A donor in an oblate valley and a magnetic field

The masses along x, y and z are 1, 1 and 0.5. In effective atomic units H = ½(p_x + A_x)² + ½(p_y + A_y)² + p_z² − 1/r, with A = ½(−y, x, 0) for a field B = 1. Enclose E, the second level with L_z = m = 0 and even parity under z → −z, in the 3D continuum.

Bounds are rounded outwards (lower ones down, upper ones up), and each ε up to which W ≥ 0 is proved is rounded down. Gaps and percentages come from the printed numbers.

Without the attraction the spectrum starts at E₀ = 0.5, the lowest Landau level.

Lowering every inverse mass to 1 and dropping the harmonic term leaves a Coulomb level with n = 2, so E ≥ −1/(2·1·2²) ≥ −0.12500.

To prove E ≥ ε, show that H − ε has at most one negative eigenvalue. For a share t of the kinetic energy, write H − ε = [t(p² + λ²)/2 − 1/r] + W. The bracket is diagonal in the Sturmians, which are Coulomb functions with the common exponent λ and ⟨1/r⟩ = 1. Its entries are tλn − 1, with n = radial nodes + ℓ + 1, so only the first few are negative. W is a sum of squares ‖Xψ‖². Projecting each Xψ on a few Sturmians can only lower it, and leaves a finite matrix (Bazley–Fox).

Take t = 1, λ = 0.35 and ε = −0.06126, so that W = 0.125(x² + y²) + 0.5p_z² + 0.00001. Drop the last term, which is positive. Let c₁ to c₈ be ψ's coefficients on (nℓ) = 1s, 2s, 3s, 3d, 4s, 4d, 5s, 5d. The bracket is nonnegative on all others, and on these it gives
  −0.65c₁² − 0.3c₂² + 0.05c₃² + 0.05c₄² + 0.4c₅² + 0.4c₆² + 0.75c₇² + 0.75c₈².
Projected on n ≤ 3, the term in x² + y² adds
  5.831(c₁ − (3√2/2)c₂ + √3 c₃ − (√6/2)c₄ − (1/2)c₅ + (1/2)c₆)²
  + 14.58(c₂ − √6 c₃ + (2√3/5)c₄ + (3√2/2)c₅ − (9√2/10)c₆ − (√10/5)c₇ + (√7/5)c₈)².
The term in p_z² adds
  0.05250(c₁ + (√2/3)c₂ − (√3/3)c₃ − (2√6/3)c₄ − (1/3)c₅ − (2/3)c₆)²
  + 0.05833(c₂ − (√2/2)c₅ − √2 c₆)².
The sum has the diagonal 5.23, 40.6, 105, 15.9, 67.5, 25.6, 6.58, 4.83. Eliminating c₈ down to c₁ gives the pivots 4.83, 1.66, 3.66, 1.79, 4.09, 0.529, 0.056, −0.925. With only one negative pivot, E ≥ −0.06126.

Now every square is projected on n ≤ N + 1 and ℓ ≤ max ℓ + 1. The upper bound is Rayleigh–Ritz's on n ≤ N, with its own λ, and both are checked in interval arithmetic.
N | max ℓ | functions | λ | t | lower | upper | gap/binding | seconds, given λ
2 | 1 | 2 | 0.95 | 0.36 | 0.13 | 1.31 | 12 | 0.06
3 | 2 | 4 | 0.95 | 0.31 | 0.19 | 0.90 | 7.3 | 0.05
5 | 4 | 9 | 0.95 | 0.24 | 0.27 | 0.60 | 3.4 | 0.05
7 | 6 | 16 | 1.2 | 0.15 | 0.316 | 0.495 | 1.8 | 0.05
10 | 9 | 30 | 1.2 | 0.11 | 0.365 | 0.452 | 0.89 | 0.06
14 | 13 | 56 | 1.2 | 0.085 | 0.3957 | 0.420 | 0.25 | 0.06
20 | 17 | 108 | 1.5 | 0.06 | 0.4011 | 0.4085 | 0.076 | 0.1
28 | 21 | 198 | 2 | 0.039 | 0.40197 | 0.4046 | 0.027 | 0.1
40 | 27 | 378 | 2.5 | 0.026 | 0.40219 | 0.40278 | 0.0060 | 0.3
55 | 35 | 684 | 3 | 0.019 | 0.402234 | 0.402315 | 8.3e-4 | 1
The binding energy obeys 0.097685 ≤ E₀ − E ≤ 0.097766, and relative gaps use its lower end. The earlier lower bounds fall short of the best upper one by 540% (heaviest mass) and 475% (the worked projection).

At N = 28 and ε = 0.40197, W = 0.4805|p_x − ip_y − ½i(x − iy)|² + 0.004875(x² + y²) + 0.9805p_z² + 0.00053. Without the term in |p_x − ip_y − ½i(x − iy)|², the bound is −0.6; without x² + y², the bound is 0.3923; without p_z², the bound is −0.24.

Keeping only the lowest angular momenta, at N = 28 and the same λ, with t searched afresh:
max ℓ | its weight in ψ at N = 55 (uncertified) | lower | upper
0 | 0.1257 | 0.24 | 1.05
2 | 0.3161 | 0.319 | 0.75
4 | 0.2470 | 0.359 | 0.58
6 | 0.1466 | 0.384 | 0.491
8 | 0.0794 | 0.3962 | 0.452

At N = 28 and λ = 2, a small t leaves more Sturmians with tλn < 1, and a large t makes W ≥ 0 fail sooner:
t | 1/(tλ) | W ≥ 0 is proved up to ε = | lower
0.004 | 125 | 0.49000 | none found
0.01 | 50.0 | 0.47500 | none found
0.02 | 25.0 | 0.45000 | −0.19
0.039 | 12.8 | 0.40250 | 0.40197
0.077 | 6.49 | 0.30750 | 0.3074

The best Ritz function's moments (uncertified) are ⟨1/r⟩ ≈ 0.181, ⟨x² + y²⟩ ≈ 1.97, ⟨z²⟩ ≈ 67.7, ⟨p_x² + p_y²⟩ ≈ 0.524 and ⟨p_z²⟩ ≈ 0.0745.

Other levels, bounded the same way:
sector | level | lower | upper | level − E ≥ | ≤
m = 0, odd in z | 1 | 0.331312 | 0.331324 | −0.071003 | −0.070910
m = −1, even in z | 1 | 0.096551 | 0.096558 | −0.305764 | −0.305676
m = −1, odd in z | 1 | 0.35663 | 0.35675 | −0.04569 | −0.04548
m = 0, even in z | 1 | −0.190114 | −0.190062 | −0.592429 | −0.592296

Varying B:
B | E₀ | binding at least | at most
0.3 | 0.15 | 0.096035 | 0.096051
0.7 | 0.35 | 0.09525 | 0.09539
1 | 0.5 | 0.097685 | 0.097766
1.4 | 0.7 | 0.0988 | 0.1007
So the binding energy isn't monotonic in it.